The one-dimensional exponential model of Be

Four electrons on a continuous line repel by w(r) = exp(−r/2), in atomic units. A nucleus of charge 4 attracts each with v(x) = −4 exp(−|x|/2). E is the lowest triplet.

Bounds, including those on v, orbital energies and Onsager's cost, are rounded outwards (lower ones down, upper ones up). Gaps and the percentage recovered come from the printed numbers.

Cutting the line at ±20 with Neumann conditions can only lower E, and v ≥ −0.001 outside. With one, two, three or four electrons out there, their repulsion dropped and the rest bounded as below, the energy is at least −5.657 − 0.001 = −5.658, −5.005 − 2 × 0.001 = −5.007, −2.861 − 3 × 0.001 = −2.864 or −4 × 0.001 = −0.004. So a lower bound for |x| < 20 holds on the whole line, up to −5.658.

At the nucleus, v(0) = −4. Inside the cuts, orbitals 1 to 7 have energies of at least −2.861, −1.620, −0.999, −0.550, −0.277, −0.100, −0.018. Dropping w gives E ≥ −2 × 2.861 − 1.620 − 0.999 = −8.341.

Onsager: w is positive definite, so the four electrons with countercharge 2.2 at 0 have energy ≥ 0, self-terms included. In place of their repulsion, v becomes −1.8 exp(−|x|/2), at a cost of ½(4 + 2.2²)w(0) ≤ 4.420. The new levels inside the cuts give E ≥ −2 × 1.156 − 0.501 − 0.223 − 4.420 = −7.456, recovering 34% of w's effect (about 2.59).

A preliminary trial state gives E ≤ −5.75. Bazley's inequality w ≥ P[P(w + c)⁻¹P]⁻¹P − c holds for any projection P and shift c > 0. If P keeps the orbital products with energy under the cutoff −5.75 + 6c, all others stay at or above −5.75, and a finite matrix gives the bound. Projected singly, the pairs in the orbitals (1,1,2,3), even or odd under exchange, would trade means for harmonic means:
pair | number | ⟨w⟩ | 1/⟨1/(w + 0.02)⟩ − 0.02
(1,1) even | 1 | 0.730 | 0.679
(1,2) odd | 1.5 | 0.562 − 0.084 ≈ 0.478 | 0.423
(1,2) even | 0.5 | 0.562 + 0.084 ≈ 0.646 | 0.566
(1,3) odd | 1.5 | 0.416 − 0.023 ≈ 0.393 | 0.327
(1,3) even | 0.5 | 0.416 + 0.023 ≈ 0.439 | 0.330
(2,3) odd | 1 | 0.430 − 0.130 ≈ 0.300 | 0.208
First order is about −8.341 + 0.730 + 1.5 × 0.478 + 0.5 × 0.646 + 1.5 × 0.393 + 0.5 × 0.439 + 0.300 ≈ −5.462. The cutoff −5.63 keeps 103 triplets and gives −5.806. The best trial state's main configurations in the first eight orbitals have these uncertified weights.
orbitals | energy | in that matrix's lowest state | in the best trial state
(1,1,2,3) | −2 × 2.861 − 1.620 − 0.999 = −8.341 | 0.5562 | 0.5599
(1,1,2,5) | −2 × 2.861 − 1.620 − 0.277 = −7.619 | 0.2757 | 0.2766
(1,1,3,4) | −2 × 2.861 − 0.999 − 0.550 = −7.271 | 0.1272 | 0.1232
(1,1,4,5) | −2 × 2.861 − 0.550 − 0.277 = −6.549 | 0.0226 | 0.0239
(1,1,2,7) | −2 × 2.861 − 1.620 − 0.018 = −7.360 | 0.0107 | 0.0070
(1,2,3,5) | −2.861 − 1.620 − 0.999 − 0.277 = −5.757 | 0.0038 | 0.0049
(1,2,3,3) | −2.861 − 1.620 − 2 × 0.999 = −6.479 | 0.0004 | 0.0010
all others | – | 0.0034 | 0.0035

Rayleigh–Ritz with walls at ±20 gives upper bounds, and gaps are relative to w's effect, 2.59.
c | cutoff | Neumann states | lower | upper | gap | time
0.02 | −5.63 | 103 | −5.806 | −5.752 | 2.1% | 0.40 s
0.15 | −4.85 | 279 | −5.779 | −5.752 | 1.0% | 0.71 s
0.3 | −3.95 | 760 | −5.767 | −5.754 | 0.50% | 1.6 s
With fewer states, Neumann cuts at ±4 give −5.837 inside but only −6.212 outside, and walls there give −5.544. Neumann cuts at ±10 give −5.768 inside and −5.684 outside, and walls there give −5.754. Altogether −5.767 ≤ E ≤ −5.754.

Heavier nuclei give:
nuclear charge | E
5 | [−8.128, −8.113]
6 | [−10.6325, −10.6237]
8 | [−15.9389, −15.9318]